What an optimal T2′ certificate looks like

Example 1: the molecule HNS (SMILES N=S) with its N–S bond stretched to 2.10 Å, in 6-31+G

The molecule HNS (SMILES N=S), with its N–S bond stretched from 1.54 to 2.10 Å. Its nuclei are fixed at these points, in Å:
N 0.179 1.37 0
S −0.035 −0.719 0
H −0.694 1.906 0
We keep 12 electrons in 26 localized RHF/6-31+G orbitals, and freeze 12 core electrons. Filled in Hartree–Fock: 1 = sp(N), 2 = σ(N–S), 3 = πz(N–S), 4 = σ(N–H), 5 = s(S), 6 = p(S). Empty: 7 = σ*(N–S), 8 = πz*(N–S), 9 = σ*(N–H). Outer (empty, and beyond the valence shells): 10–17 = s, s′, px, py, pz, px′, py′, pz′ on N; 18–25 = s, s′, px, py, pz, px′, py′, pz′ on S; 26 = s on H.

H is the Hamiltonian in these orbitals, defined by its integrals rounded to doubles, and E₀ is its lowest singlet energy, in this finite basis and not the continuum. Energies are in millihartree, measured from the Hartree–Fock energy, rounded to −452.30532 hartree. Hartree–Fock means the solution that our iterations reach, which need not be the lowest. Bounds are proved, rounding errors included, and other numbers are only computed. The bounds are rounded outwards, and the windows between them come from the printed numbers. A solve can stop short of its optimum, usually by under 0.1 millihartree, so two solves of the same program can differ slightly.

A lower bound L comes from a semidefinite program that writes H − L as a sum of squares, plus terms that vanish at this electron number and spin. The P, Q and G conditions supply the squares O†O in which O is a sum of terms a_p a_q (P), of terms a†_p a†_q (Q), or of terms a†_p a_q and a constant (G). The T2′ condition supplies (C + u)†(C + u) + (C + v)(C + v)†, whose three-body parts cancel. Here C is a sum of cubic terms a†_p a_q a_r, and u and v are sums of single annihilators. We use the doublet part of T2′, in which C has spin ½ and is a sum of terms E_pq a_r, where E_pq = a†_p↑ a_q↑ + a†_p↓ a_q↓. The dual program minimizes the energy over one- and two-electron density matrices that give the vanishing terms a zero mean and no allowed square a negative one. No real state need have these relaxed density matrices. A square's mean is a quadratic form in its coefficients, so each condition says that this form's matrix has no negative eigenvalue. To write it, we normal-order the terms with respect to Hartree–Fock, and count distinct products of spin-orbital operators as orthonormal.

An upper bound comes from a trial state, for which we try two or more choices of orbitals and starting point, suggested by a rough solve with T2′, and keep the most promising. Apart from the bound, we compute the state's second-order perturbation correction, from a random sample of its terms if there are too many to sum. After the rough solve, each solve starts near the trial state's density matrices or from an earlier solution, so a relaxed value that hardly affects the lower bound can stay too close to the trial state's.

A selected-CI trial state of about 1.7 million determinants in natural orbitals gives E₀ ≤ −259.5, and second-order perturbation theory would lower its energy by 0.32. P, Q and G give E₀ ≥ −318.6, so the window between the bounds is 59.1 wide. Adding T2′ gives E₀ ≥ −263.7, a window of 4.2.

Where the energy is. The pair energy of two occupied orbitals is the mean of the terms of H that move an electron from each into the empty orbitals.
pair (a selection) | in the trial state | relaxed, with P, Q and G | relaxed, with T2′ too
1,1: sp(N), sp(N) | −12.4 | −16.8 | −12.8
1,4: sp(N), σ(N–H) | −9.5 | −10.9 | −9.5
2,2: σ(N–S), σ(N–S) | −16.0 | −19.3 | −16.2
2,3: σ(N–S), πz(N–S) | −31.9 | −34.5 | −31.0
2,4: σ(N–S), σ(N–H) | −9.7 | −11.7 | −9.9
3,3: πz(N–S), πz(N–S) | −19.2 | −16.9 | −18.5
4,4: σ(N–H), σ(N–H) | −19.6 | −25.1 | −19.8

Where the slack is. The certificate isn't unique, since a conserved quantity such as N̂ times an annihilator can be moved between C and u and v. We move all of those out of C, which makes its coefficients traceless. A block's weight is the sum of its squared coefficients, its rank counts its orthogonal squares that weigh over 1 millihartree, and its slack is the mean of its squares in the trial state. The slacks add up to the window, apart from rounding. A spin multiplet of squares counts once in the rank, and in full in the weight. With T2′, the ranks can depend on how many squares our solver starts with, and need not be what the optimum requires. With P, Q and G alone:
block | rank | weight | slack
singlet P | 209 | 20000 | 5.90
triplet P | 169 | 33000 | 5.69
singlet Q | 21 | 1800 | 7.77
triplet Q | 4 | 210 | 1.44
singlet G | 125 | 19000 | 27.58
triplet G | 79 | 10000 | 10.58
With T2′:
block | rank | weight | slack
singlet P | 125 | 10000 | 0.04
triplet P | 94 | 12000 | 0.02
singlet Q | 7 | 870 | 0.30
triplet Q | 0 | under 1 | 0.00
singlet G | 27 | 2100 | 0.22
triplet G | 11 | 180 | 0.00
T2′ | 31 | 28000 | 3.48

Dressed annihilators. The Hartree–Fock state is annihilated by a_s if s is empty and by a†_s if s is filled. So call a_s the leading term of s, in u if s is empty and in v if it is filled. Let Z be the Gram matrix of the T2′ squares' coefficients, shared equally between the two spins, and let W be its block on the leading terms. Column s of Z W⁻¹ defines a square τ_s with the coefficient 1 on the leading term of s and 0 on the other leading terms. Here W is nearly singular, so in forming the τ_s we don't count the leading terms of 6 and 8. With no repulsion, W could be f − μ on the empty orbitals and μ − f on the filled ones, for the Fock matrix f and a Fermi level μ. The table compares them, for the valence orbitals and one outer orbital of each type. It then gives, in thousandths, the trial state's mean of the leading term's square alone (n_s or 1 − n_s, for one spin), its mean of τ_s, and the mean of τ_s at the relaxed density matrices of P, Q and G, where a negative value is a violation. We start the solver with each W_ss near |f_ss − μ|. We stop it once the bound has settled, so a W_ss that hardly affects the bound can still be well off its optimal value.
orbital (a selection) | f_ss | W_ss | leading term alone | τ_s | τ_s, relaxed
1 sp(N) | −713 | 148 | 39.1 | 4.37 | −9.0
2 σ(N–S) | −715 | 254 | 102.8 | 2.17 | −18.8
3 πz(N–S) | −383 | 56 | 263.0 | 5.09 | −41.9
4 σ(N–H) | −903 | 395 | 20.8 | 0.49 | −9.4
5 s(S) | −852 | 369 | 10.0 | 0.30 | −9.2
6 p(S) | −387 | 11 | 9.8 | – | –
7 σ*(N–S) | 71 | 97 | 130.5 | 3.89 | −21.7
8 πz*(N–S) | −10 | 9 | 260.6 | – | –
9 σ*(N–H) | 473 | 451 | 15.3 | 0.24 | −6.0
10 outer s(N) | 594 | 591 | 5.3 | 0.13 | −0.8
12 outer px(N) | 728 | 704 | 6.6 | 0.19 | −2.4
18 outer s(S) | 532 | 517 | 3.5 | 0.09 | −0.5
20 outer px(S) | 371 | 412 | 5.8 | 0.13 | −2.0
26 outer s(H) | 1045 | 976 | 1.1 | 0.04 | −0.2

Off the diagonal:
orbitals (a selection) | f_st | W_st
1,2 (occupied) | −186 | 122
1,4 (occupied) | −178 | 145
2,4 (occupied) | −174 | 127
2,5 (occupied) | −125 | 90
10,11 (empty) | −458 | −365
14,17 (empty) | −420 | −317
12,15 (empty) | −396 | −310
9,26 (empty) | 364 | 304

Double excitations. If the state has the amplitude t on the excitation i↑ j↓ → a↑ b↓, then to first order τ_a needs the term −t E_bj a_i and τ_i the term t E_jb a_a, in order to vanish on it. First-order perturbation theory with the diagonal of f gives t = −(ai|bj)/Δ, where Δ = f_aa + f_bb − f_ii − f_jj. The trial state's counterpart is ⟨a†_a↑ a†_b↓ a_j↓ a_i↑⟩.
i,j → a,b (a selection) | (ai|bj) | Δ | first-order t | trial state | coefficient in τ_a | in τ_i
1,1 → 7,7: sp(N), sp(N) → σ*(N–S), σ*(N–S) | 20 | 1568 | −0.013 | −0.026 | 0.046 | −0.044
1,1 → 8,8: sp(N), sp(N) → πz*(N–S), πz*(N–S) | 77 | 1406 | −0.055 | −0.030 | – | −0.227
1,1 → 12,10: sp(N), sp(N) → outer px(N), outer s(N) | 50 | 2748 | −0.018 | −0.021 | 0.020 | 0.002
1,1 → 12,12: sp(N), sp(N) → outer px(N), outer px(N) | 70 | 2882 | −0.024 | −0.028 | 0.031 | −0.003
1,3 → 7,8: sp(N), πz(N–S) → σ*(N–S), πz*(N–S) | −7 | 1157 | 0.006 | 0.054 | −0.074 | 0.053
1,3 → 12,8: sp(N), πz(N–S) → outer px(N), πz*(N–S) | −36 | 1814 | 0.020 | 0.022 | −0.020 | −0.016
2,2 → 7,7: σ(N–S), σ(N–S) → σ*(N–S), σ*(N–S) | 118 | 1572 | −0.075 | −0.097 | 0.130 | −0.120
2,3 → 7,8: σ(N–S), πz(N–S) → σ*(N–S), πz*(N–S) | 81 | 1159 | −0.070 | −0.123 | 0.073 | −0.101
3,2 → 7,8: πz(N–S), σ(N–S) → σ*(N–S), πz*(N–S) | 8 | 1159 | −0.007 | −0.058 | 0.034 | −0.044
3,3 → 8,8: πz(N–S), πz(N–S) → πz*(N–S), πz*(N–S) | 91 | 746 | −0.122 | −0.188 | – | −0.222
3,4 → 8,7: πz(N–S), σ(N–H) → πz*(N–S), σ*(N–S) | −20 | 1347 | 0.015 | 0.027 | – | 0.015
4,3 → 9,8: σ(N–H), πz(N–S) → σ*(N–H), πz*(N–S) | 42 | 1749 | −0.024 | −0.024 | 0.015 | −0.016
4,4 → 9,9: σ(N–H), σ(N–H) → σ*(N–H), σ*(N–H) | 172 | 2752 | −0.062 | −0.082 | 0.071 | −0.071
5,5 → 7,7: s(S), s(S) → σ*(N–S), σ*(N–S) | 81 | 1846 | −0.044 | −0.027 | 0.045 | −0.075
5,6 → 18,20: s(S), p(S) → outer s(S), outer px(S) | 40 | 2142 | −0.019 | −0.022 | 0.022 | −0.013
6,6 → 20,20: p(S), p(S) → outer px(S), outer px(S) | 52 | 1516 | −0.034 | −0.039 | 0.040 | –

Other terms. These are the largest coefficients of E_pq a_r in some of the τ_s. Before each we give the integral (sr|pq), to which its product with a†_s contributes.

τ_1, led by sp(N):
p,q,r | (sr|pq) | coefficient
1,1,1: sp(N), sp(N), sp(N) | 795 | −0.40
10,12,1: outer s(N), outer px(N), sp(N) | 94 | −0.33
11,8,14: outer s′(N), πz*(N–S), outer pz(N) | −11 | 0.33
10,10,1: outer s(N), outer s(N), sp(N) | 390 | −0.31
12,12,1: outer px(N), outer px(N), sp(N) | 489 | −0.31
2,1,1: σ(N–S), sp(N), sp(N) | 9 | −0.30
11,15,1: outer s′(N), outer px′(N), sp(N) | 37 | −0.30
10,14,8: outer s(N), outer pz(N), πz*(N–S) | 50 | −0.26

τ_3, led by πz(N–S):
p,q,r | (sr|pq) | coefficient
1,8,1: sp(N), πz*(N–S), sp(N) | 30 | −0.46
1,1,8: sp(N), sp(N), πz*(N–S) | 147 | −0.43
5,8,5: s(S), πz*(N–S), s(S) | −39 | 0.35
5,5,8: s(S), s(S), πz*(N–S) | −94 | 0.33
14,14,8: outer pz(N), outer pz(N), πz*(N–S) | 102 | −0.33
22,22,8: outer pz(S), outer pz(S), πz*(N–S) | −50 | 0.31
4,4,8: σ(N–H), σ(N–H), πz*(N–S) | 127 | −0.30
6,6,8: p(S), p(S), πz*(N–S) | −72 | 0.29

τ_7, led by σ*(N–S):
p,q,r | (sr|pq) | coefficient
5,7,5: s(S), σ*(N–S), s(S) | 81 | 0.27
5,5,7: s(S), s(S), σ*(N–S) | 437 | 0.24
17,14,13: outer pz′(N), outer pz(N), outer py(N) | −25 | 0.19
5,2,5: s(S), σ(N–S), s(S) | −37 | −0.18
6,6,7: p(S), p(S), σ*(N–S) | 392 | 0.18
18,21,5: outer s(S), outer py(S), s(S) | −38 | −0.17
4,4,1: σ(N–H), σ(N–H), sp(N) | −26 | −0.17
11,8,14: outer s′(N), πz*(N–S), outer pz(N) | −3 | −0.16

How the squares rebuild H. The term a†_s↑ a†_p↓ a_q↓ a_r↑ has the coefficient (sr|pq) in H. The T2′ squares supply it through products of a cubic term with a single operator from u or v, which can carry any of the four indices, and through products of two cubic terms. Up to rounding, the parts in each row add up to the integral.
integral (a selection) | value | single s | single r | single p | single q | two cubic terms | P | Q and G
(2,7|2,7) | 118 | 21 | 15 | 21 | 15 | 27 | 0 | 19
(3,5|3,5) | 82 | −1 | 23 | −1 | 23 | −1 | 0 | 38
(3,5|8,5) | −39 | 0 | −12 | −1 | −13 | −3 | 0 | −9
(4,9|4,9) | 172 | 24 | 38 | 24 | 38 | 8 | 16 | 24
(4,9|8,14) | −76 | −11 | −15 | 0 | −23 | −14 | 0 | −12
(4,26|9,26) | −74 | −8 | −22 | 2 | −23 | −2 | −21 | 0
(5,6|5,6) | 103 | 10 | 1 | 10 | 1 | 3 | 0 | 77
(5,6|18,20) | 52 | 27 | 2 | 1 | 10 | 10 | 1 | 1
(8,14|8,14) | 108 | 0 | 39 | 0 | 39 | 13 | 5 | 11
(9,26|9,26) | 92 | −6 | −18 | −6 | −18 | −3 | 142 | 1

Example 2: thioformamide, in 6-311G

The definitions and methods carry over from above, with every symbol now referring to this example.

Thioformamide (CH₃NS, SMILES NC=S). Its nuclei are fixed at these points, in Å:
N 0.249 −1.518 0
C −0.502 −0.412 0
S 0.109 1.096 0
H4 1.252 −1.416 0
H5 −0.149 −2.441 0
H6 −1.575 −0.58 0
We keep 18 electrons in 49 delocalized RHF/6-311G orbitals, and freeze 14 core electrons. They are named by their main parts. Filled in Hartree–Fock: 1 = σ(N–C) + σ(N–H4) + σ(N–H5), 2 = σ(N–H4) + σ(N–H5) − σ(C–S) − σ(C–H6) − s(S), 3 = σ(N–C) − σ(N–H4) − σ(C–S) + σ(C–H6) − s(S), 4 = σ(N–C) + σ(N–H4) − σ(N–H5) − σ(C–H6), 5 = σ(N–C) − σ(N–H4) − σ(C–H6) + s(S), 6 = πz(N–C) + πz(C–S), 7 = σ(C–S) − σ(C–H6) − s(S), 8 = πz(N–C) − πz(C–S), 9 = p(S). Empty: 10 = πz*(N–C–S), 11 = σ*(C–S), 12 = σ*(N–C) + σ*(N–H4) + σ*(N–H5), 13 = σ*(N–H4) − σ*(N–H5) − σ*(C–H6), 14 = σ*(N–C) − σ*(N–H4) + σ*(N–H5) + σ*(C–S) − σ*(C–H6), 15 = σ*(N–C) − σ*(N–H5). Outer (empty, and beyond the valence shells): 16–23 = s, s, px, py, pz, px, py, pz on N; 24–31 = s, s, px, py, pz, px, py, pz on C; 32–43 = s, s, s, px, py, pz, px, py, pz, px, py, pz on S; 44–45 = s, s on H4; 46–47 = s, s on H5; 48–49 = s, s on H6.

Energies are in millihartree, measured from the Hartree–Fock energy, rounded to −491.54471 hartree.

A selected-CI trial state of about 1.9 million determinants in localized orbitals gives E₀ ≤ −298.5, and second-order perturbation theory would lower its energy by 4.8. P, Q and G give E₀ ≥ −409.4, so the window between the bounds is 110.9 wide. Adding T2′ gives E₀ ≥ −309.2, a window of 10.7.

Where the energy is.
pair (a selection) | in the trial state | relaxed, with P, Q and G | relaxed, with T2′ too
1,4 | −9.0 | −13.7 | −9.4
1,6 | −9.7 | −14.0 | −10.0
3,5 | −11.7 | −15.6 | −12.1
3,6 | −8.7 | −12.7 | −9.2
4,4 | −10.9 | −14.2 | −11.3
4,5 | −9.6 | −12.2 | −10.1
4,6 | −10.8 | −13.8 | −11.3
6,6 | −11.5 | −15.8 | −11.8
7,8 | −11.8 | −15.1 | −12.5
8,8 | −12.8 | −16.7 | −13.3

Where the slack is. With P, Q and G alone:
block | rank | weight | slack
singlet P | 837 | 250000 | 11.41
triplet P | 657 | 410000 | 10.16
singlet Q | 28 | 2400 | 7.79
triplet Q | 5 | 460 | 1.70
singlet G | 440 | 370000 | 60.34
triplet G | 269 | 380000 | 19.39
With T2′:
block | rank | weight | slack
singlet P | 282 | 25000 | 0.15
triplet P | 259 | 29000 | 0.03
singlet Q | 7 | 310 | 0.09
triplet Q | 0 | under 1 | 0.00
singlet G | 118 | 5700 | 0.72
triplet G | 105 | 2800 | 0.00
T2′ | 57 | 730000 | 9.59

Dressed annihilators.
orbital (a selection) | f_ss | W_ss | leading term alone | τ_s | τ_s, relaxed
1 | −1284 | 903 | 8.5 | 0.26 | −6.9
2 | −1030 | 691 | 9.2 | 0.33 | −8.6
3 | −839 | 524 | 12.6 | 0.43 | −10.5
4 | −764 | 458 | 14.6 | 0.44 | −10.0
5 | −665 | 370 | 16.2 | 0.56 | −10.6
6 | −547 | 257 | 23.7 | 0.99 | −15.4
7 | −512 | 246 | 17.5 | 0.81 | −9.5
8 | −345 | 111 | 33.5 | 1.65 | −6.9
9 | −336 | 92 | 11.7 | 1.15 | 3.0
10 | 152 | 51 | 44.1 | 1.85 | −27.9
11 | 419 | 292 | 16.7 | 0.54 | −9.3
12 | 452 | 324 | 12.5 | 0.53 | −5.1
13 | 515 | 377 | 11.6 | 0.32 | −3.3
14 | 724 | 542 | 11.6 | 0.29 | −4.1
15 | 744 | 545 | 12.2 | 0.35 | −6.9
16 | 2617 | 2449 | 1.4 | 0.10 | −0.6
18 | 981 | 861 | 1.6 | 0.10 | −0.4
24 | 1580 | 1469 | 1.4 | 0.13 | −0.8
26 | 811 | 720 | 2.1 | 0.15 | −1.0
32 | 12636 | 12390 | 3.2 | 0.32 | −0.5
35 | 495 | 437 | 4.5 | 0.19 | −0.8
44 | 448 | 410 | 0.9 | 0.13 | 0.0

Off the diagonal:
orbitals (a selection) | f_st | W_st
33,34 (empty) | 84392 | 83563
32,33 (empty) | −35483 | −35116
32,34 (empty) | −29523 | −29164
16,17 (empty) | 6833 | 6761

Double excitations.
i,j → a,b (a selection) | (ai|bj) | Δ | first-order t | trial state | coefficient in τ_a | in τ_i
2,2 → 11,11 | 61 | 2898 | −0.021 | −0.024 | 0.021 | −0.025
3,3 → 13,13 | 51 | 2708 | −0.019 | −0.023 | 0.021 | −0.021
3,3 → 14,14 | 54 | 3126 | −0.017 | −0.021 | 0.020 | −0.019
3,5 → 13,14 | −41 | 2743 | 0.015 | 0.020 | −0.019 | 0.016
4,4 → 12,12 | 57 | 2432 | −0.023 | −0.029 | 0.027 | −0.029
4,4 → 15,15 | 79 | 3016 | −0.026 | −0.030 | 0.031 | −0.028
5,5 → 13,13 | 60 | 2360 | −0.025 | −0.034 | 0.033 | −0.031
5,5 → 14,14 | 59 | 2778 | −0.021 | −0.024 | 0.025 | −0.021
6,3 → 10,14 | 42 | 2262 | −0.019 | −0.019 | 0.022 | −0.023
6,4 → 10,15 | 52 | 2207 | −0.024 | −0.024 | 0.028 | −0.029
6,5 → 10,15 | 39 | 2108 | −0.019 | −0.019 | 0.023 | −0.022
6,6 → 10,10 | 88 | 1398 | −0.063 | −0.070 | 0.066 | −0.086
6,6 → 20,20 | 73 | 2798 | −0.026 | −0.026 | 0.028 | −0.016
6,7 → 10,11 | −34 | 1630 | 0.021 | 0.021 | −0.023 | 0.022
6,8 → 10,20 | 27 | 1896 | −0.014 | −0.019 | 0.017 | −0.014
7,7 → 11,11 | 75 | 1862 | −0.040 | −0.046 | 0.051 | −0.053
8,2 → 10,11 | −37 | 1946 | 0.019 | 0.023 | −0.023 | 0.025
8,7 → 10,11 | 49 | 1428 | −0.034 | −0.037 | 0.042 | −0.045
8,8 → 10,10 | 81 | 994 | −0.081 | −0.113 | 0.105 | −0.125
8,8 → 10,28 | 10 | 1528 | −0.007 | −0.020 | 0.014 | −0.027
8,8 → 37,37 | 37 | 1688 | −0.022 | −0.022 | 0.026 | −0.016
9,8 → 12,10 | −18 | 1285 | 0.014 | 0.018 | −0.023 | 0.025
9,9 → 35,35 | 46 | 1662 | −0.028 | −0.034 | 0.035 | −0.022

Other terms.

τ_5:
p,q,r | (sr|pq) | coefficient
49,49,13 | −120 | 0.10
49,49,5 | 406 | −0.10
45,45,3 | 163 | −0.09
49,49,3 | −128 | 0.09
45,45,13 | 91 | −0.08
45,45,5 | 363 | −0.07
45,45,12 | 74 | −0.07
49,49,2 | 99 | −0.06

τ_7:
p,q,r | (sr|pq) | coefficient
39,39,7 | 405 | −0.08
32,32,11 | −45 | 0.08
49,49,5 | 75 | −0.08
36,36,11 | −44 | 0.08
42,42,7 | 517 | −0.07
47,47,4 | −93 | 0.07
49,49,3 | −94 | 0.07
41,41,7 | 505 | −0.07

τ_10:
p,q,r | (sr|pq) | coefficient
23,23,8 | 136 | 0.31
40,40,8 | −91 | −0.30
43,43,8 | −144 | −0.28
41,41,8 | −135 | −0.26
32,32,8 | −70 | −0.25
38,38,8 | −76 | −0.24
42,42,8 | −135 | −0.23
9,9,8 | −63 | −0.23

τ_11:
p,q,r | (sr|pq) | coefficient
36,36,7 | −44 | −0.08
7,7,7 | −17 | −0.07
32,32,7 | −45 | −0.07
9,9,7 | −34 | −0.06
35,35,7 | −33 | −0.06
37,37,7 | −29 | −0.06
39,39,7 | −67 | −0.05
38,38,7 | −49 | −0.05

How the squares rebuild H.
integral (a selection) | value | single s | single r | single p | single q | two cubic terms | P | Q and G
(2,34|33,34) | −118 | −5 | −29 | 0 | −68 | −3 | −8 | −5
(3,5|3,5) | 116 | 21 | 14 | 21 | 14 | 35 | 1 | 11
(3,5|13,14) | −98 | −24 | −16 | −7 | −11 | −38 | −1 | −2
(4,5|13,14) | 62 | 15 | 8 | 5 | 8 | 24 | 0 | 2
(4,15|4,15) | 79 | 13 | 17 | 13 | 17 | 7 | 4 | 8
(6,8|6,8) | 84 | 17 | 5 | 17 | 5 | 25 | 0 | 14
(6,10|6,10) | 88 | 23 | 5 | 23 | 5 | 22 | 1 | 10
(9,41|33,34) | 112 | 1 | 18 | 2 | 77 | 7 | 5 | 2
(32,34|33,34) | −833 | −178 | −180 | −220 | −231 | −24 | 7 | −5
(33,34|33,34) | 1512 | 446 | 277 | 446 | 277 | 43 | 14 | 10

Example 3: cis-diazene with its N3–H4 bond stretched to 1.45 Å, in 6-311G

The definitions and methods carry over from above, with every symbol now referring to this example.

cis-diazene (H₂N₂, SMILES [H]/N=N\[H], with its heavy atoms numbered from the left), with its N3–H4 bond stretched from 1.04 to 1.45 Å. Its nuclei are fixed at these points, in Å:
H1 −0.818 −1.092 0
N2 0.114 −0.619 0
N3 0.158 0.585 0
H4 −1.084 1.334 0
We keep 12 electrons in 30 localized RHF/6-311G orbitals, and freeze 4 core electrons. Filled in Hartree–Fock: 1 = σ(H1–N2), 2 = sp(N2), 3 = σ(N2–N3), 4 = πz(N2–N3), 5 = sp(N3), 6 = σ(N3–H4). Empty: 7 = σ*(H1–N2), 8 = σ*(N2–N3), 9 = πz*(N2–N3), 10 = σ*(N3–H4). Outer (empty, and beyond the valence shells): 11–12 = s, s′ on H1; 13–20 = s, s′, px, py, pz, px′, py′, pz′ on N2; 21–28 = s, s′, px, py, pz, px′, py′, pz′ on N3; 29–30 = s, s′ on H4.

Energies are in millihartree, measured from the Hartree–Fock energy, rounded to −109.88426 hartree.

A selected-CI trial state of about 500,000 determinants in natural orbitals gives E₀ ≤ −287.7, and second-order perturbation theory would lower its energy by 3.4. P, Q and G give E₀ ≥ −367.2, so the window between the bounds is 79.5 wide. Adding T2′ gives E₀ ≥ −293.4, a window of 5.7.

Where the energy is.
pair (a selection) | in the trial state | relaxed, with P, Q and G | relaxed, with T2′ too
1,1: σ(H1–N2), σ(H1–N2) | −20.2 | −27.2 | −20.7
2,4: sp(N2), πz(N2–N3) | −17.5 | −22.6 | −18.0
3,4: σ(N2–N3), πz(N2–N3) | −26.6 | −32.3 | −27.0
4,4: πz(N2–N3), πz(N2–N3) | −33.0 | −35.4 | −33.3
5,5: sp(N3), sp(N3) | −14.7 | −22.7 | −15.4
6,6: σ(N3–H4), σ(N3–H4) | −34.7 | −39.0 | −35.1

Where the slack is. With P, Q and G alone:
block | rank | weight | slack
singlet P | 309 | 150000 | 8.67
triplet P | 236 | 190000 | 7.12
singlet Q | 16 | 1700 | 7.00
triplet Q | 4 | 650 | 2.71
singlet G | 174 | 110000 | 40.19
triplet G | 111 | 93000 | 13.68
With T2′:
block | rank | weight | slack
singlet P | 147 | 15000 | 0.10
triplet P | 117 | 14000 | 0.01
singlet Q | 2 | 260 | 0.09
triplet Q | 0 | under 1 | 0.00
singlet G | 29 | 2800 | 0.43
triplet G | 24 | 590 | 0.00
T2′ | 37 | 230000 | 4.90

Dressed annihilators.
orbital (a selection) | f_ss | W_ss | leading term alone | τ_s | τ_s, relaxed
1 σ(H1–N2) | −871 | 520 | 16.7 | 0.42 | −6.6
2 sp(N2) | −610 | 244 | 22.8 | 1.13 | −6.5
3 σ(N2–N3) | −1229 | 798 | 13.2 | 0.28 | −8.3
4 πz(N2–N3) | −547 | 253 | 48.5 | 0.85 | −17.2
5 sp(N3) | −683 | 290 | 18.2 | 0.93 | −2.3
6 σ(N3–H4) | −594 | 281 | 49.0 | 0.88 | −2.8
7 σ*(H1–N2) | 496 | 362 | 15.4 | 0.36 | −4.9
8 σ*(N2–N3) | 830 | 621 | 14.0 | 0.27 | −8.6
9 πz*(N2–N3) | 172 | 45 | 48.0 | 1.39 | −2.0
10 σ*(N3–H4) | 235 | 146 | 60.9 | 1.28 | −19.1
11 outer s(H1) | 393 | 358 | 1.0 | 0.10 | 0.2
13 outer s(N2) | 2671 | 2508 | 3.0 | 0.08 | −0.5
15 outer px(N2) | 918 | 795 | 3.7 | 0.09 | −0.5

Off the diagonal:
orbitals (a selection) | f_st | W_st
3,5 (occupied) | −198 | 176
1,3 (occupied) | −172 | 152
1,2 (occupied) | −162 | 143
5,6 (occupied) | −160 | 135
21,22 (empty) | 7439 | 7370
13,14 (empty) | 7155 | 7088
16,22 (empty) | 1012 | 986
14,24 (empty) | −975 | −956

Double excitations.
i,j → a,b (a selection) | (ai|bj) | Δ | first-order t | trial state | coefficient in τ_a | in τ_i
1,1 → 7,7: σ(H1–N2), σ(H1–N2) → σ*(H1–N2), σ*(H1–N2) | 172 | 2734 | −0.063 | −0.084 | 0.075 | −0.077
1,4 → 7,9: σ(H1–N2), πz(N2–N3) → σ*(H1–N2), πz*(N2–N3) | −53 | 2086 | 0.025 | 0.022 | −0.020 | 0.019
1,6 → 10,10: σ(H1–N2), σ(N3–H4) → σ*(N3–H4), σ*(N3–H4) | −2 | 1935 | 0.001 | 0.020 | −0.023 | 0.021
2,2 → 9,9: sp(N2), sp(N2) → πz*(N2–N3), πz*(N2–N3) | 45 | 1564 | −0.029 | −0.034 | 0.042 | −0.058
2,2 → 10,10: sp(N2), sp(N2) → σ*(N3–H4), σ*(N3–H4) | 35 | 1690 | −0.021 | −0.032 | 0.038 | −0.043
2,2 → 13,13: sp(N2), sp(N2) → outer s(N2), outer s(N2) | 55 | 6562 | −0.008 | −0.018 | 0.019 | −0.004
2,2 → 15,15: sp(N2), sp(N2) → outer px(N2), outer px(N2) | 58 | 3056 | −0.019 | −0.022 | 0.023 | −0.010
2,5 → 9,9: sp(N2), sp(N3) → πz*(N2–N3), πz*(N2–N3) | −12 | 1637 | 0.007 | 0.022 | −0.026 | 0.023
2,5 → 10,10: sp(N2), sp(N3) → σ*(N3–H4), σ*(N3–H4) | −9 | 1763 | 0.005 | 0.020 | −0.025 | 0.022
2,6 → 10,10: sp(N2), σ(N3–H4) → σ*(N3–H4), σ*(N3–H4) | 10 | 1674 | −0.006 | −0.044 | 0.045 | −0.045
3,3 → 8,8: σ(N2–N3), σ(N2–N3) → σ*(N2–N3), σ*(N2–N3) | 184 | 4118 | −0.045 | −0.051 | 0.051 | −0.053
3,4 → 9,8: σ(N2–N3), πz(N2–N3) → πz*(N2–N3), σ*(N2–N3) | 28 | 2778 | −0.010 | −0.020 | 0.019 | −0.016
4,1 → 17,7: πz(N2–N3), σ(H1–N2) → outer pz(N2), σ*(H1–N2) | −52 | 2770 | 0.019 | 0.018 | −0.020 | 0.017
4,2 → 9,10: πz(N2–N3), sp(N2) → πz*(N2–N3), σ*(N3–H4) | 51 | 1564 | −0.033 | −0.037 | 0.031 | −0.038
4,3 → 9,8: πz(N2–N3), σ(N2–N3) → πz*(N2–N3), σ*(N2–N3) | 140 | 2778 | −0.050 | −0.049 | 0.049 | −0.054
4,4 → 9,9: πz(N2–N3), πz(N2–N3) → πz*(N2–N3), πz*(N2–N3) | 180 | 1438 | −0.125 | −0.163 | 0.151 | −0.168
4,6 → 9,10: πz(N2–N3), σ(N3–H4) → πz*(N2–N3), σ*(N3–H4) | −53 | 1548 | 0.034 | 0.028 | −0.028 | 0.031
4,6 → 10,9: πz(N2–N3), σ(N3–H4) → σ*(N3–H4), πz*(N2–N3) | −11 | 1548 | 0.007 | 0.021 | −0.008 | 0.019
5,5 → 10,10: sp(N3), sp(N3) → σ*(N3–H4), σ*(N3–H4) | 44 | 1836 | −0.024 | −0.032 | 0.040 | −0.051
5,5 → 21,21: sp(N3), sp(N3) → outer s(N3), outer s(N3) | 69 | 7006 | −0.010 | −0.023 | 0.024 | −0.015
5,6 → 10,10: sp(N3), σ(N3–H4) → σ*(N3–H4), σ*(N3–H4) | −3 | 1747 | 0.002 | 0.038 | −0.050 | 0.039
5,6 → 21,10: sp(N3), σ(N3–H4) → outer s(N3), σ*(N3–H4) | 50 | 4332 | −0.012 | −0.020 | 0.023 | −0.015
5,6 → 24,10: sp(N3), σ(N3–H4) → outer py(N3), σ*(N3–H4) | 44 | 2383 | −0.018 | −0.020 | 0.024 | −0.018
6,6 → 10,10: σ(N3–H4), σ(N3–H4) → σ*(N3–H4), σ*(N3–H4) | 176 | 1658 | −0.106 | −0.174 | 0.154 | −0.190

Other terms.

τ_1, led by σ(H1–N2):
p,q,r | (sr|pq) | coefficient
12,12,1: outer s′(H1), outer s′(H1), σ(H1–N2) | 657 | −0.26
12,12,7: outer s′(H1), outer s′(H1), σ*(H1–N2) | 154 | −0.17
12,7,12: outer s′(H1), σ*(H1–N2), outer s′(H1) | 89 | −0.14
11,12,1: outer s(H1), outer s′(H1), σ(H1–N2) | 66 | −0.12
7,7,1: σ*(H1–N2), σ*(H1–N2), σ(H1–N2) | 668 | −0.12
30,30,10: outer s′(H4), outer s′(H4), σ*(N3–H4) | 29 | −0.10
12,1,12: outer s′(H1), σ(H1–N2), outer s′(H1) | 82 | −0.10
11,11,7: outer s(H1), outer s(H1), σ*(H1–N2) | 37 | −0.09

τ_4, led by πz(N2–N3):
p,q,r | (sr|pq) | coefficient
20,20,9: outer pz′(N2), outer pz′(N2), πz*(N2–N3) | 198 | −0.21
28,28,9: outer pz′(N3), outer pz′(N3), πz*(N2–N3) | −199 | 0.21
5,5,9: sp(N3), sp(N3), πz*(N2–N3) | −170 | 0.21
4,9,9: πz(N2–N3), πz*(N2–N3), πz*(N2–N3) | 180 | −0.17
2,2,9: sp(N2), sp(N2), πz*(N2–N3) | 153 | −0.17
17,17,9: outer pz(N2), outer pz(N2), πz*(N2–N3) | 110 | −0.16
25,25,9: outer pz(N3), outer pz(N3), πz*(N2–N3) | −110 | 0.15
26,26,9: outer px′(N3), outer px′(N3), πz*(N2–N3) | −173 | 0.14

How the squares rebuild H.
integral (a selection) | value | single s | single r | single p | single q | two cubic terms | P | Q and G
(1,12|7,12) | 89 | 8 | 29 | 0 | 31 | 0 | 20 | 0
(2,3|2,3) | 27 | 1 | −5 | 1 | −5 | −3 | 0 | 37
(2,4|2,4) | 38 | 10 | 0 | 10 | 0 | −2 | 0 | 20
(2,4|2,9) | 39 | 13 | 0 | 14 | 2 | 4 | 0 | 6
(2,9|3,4) | 26 | 8 | 1 | 14 | 1 | 1 | 0 | 1
(3,4|8,9) | 47 | 11 | 11 | 12 | 4 | 8 | 0 | 0
(3,8|3,8) | 184 | 39 | 34 | 39 | 34 | 17 | 1 | 20
(4,9|4,9) | 180 | 45 | 8 | 45 | 8 | 53 | 1 | 19
(5,6|21,23) | −29 | −21 | 1 | 2 | −4 | −7 | 0 | 0
(6,10|23,10) | −80 | −10 | −1 | −27 | 6 | −33 | −3 | −12
(17,20|17,20) | 112 | 0 | 43 | 0 | 43 | −6 | 33 | 0
(25,28|25,28) | 111 | 0 | 47 | 0 | 47 | −7 | 23 | 0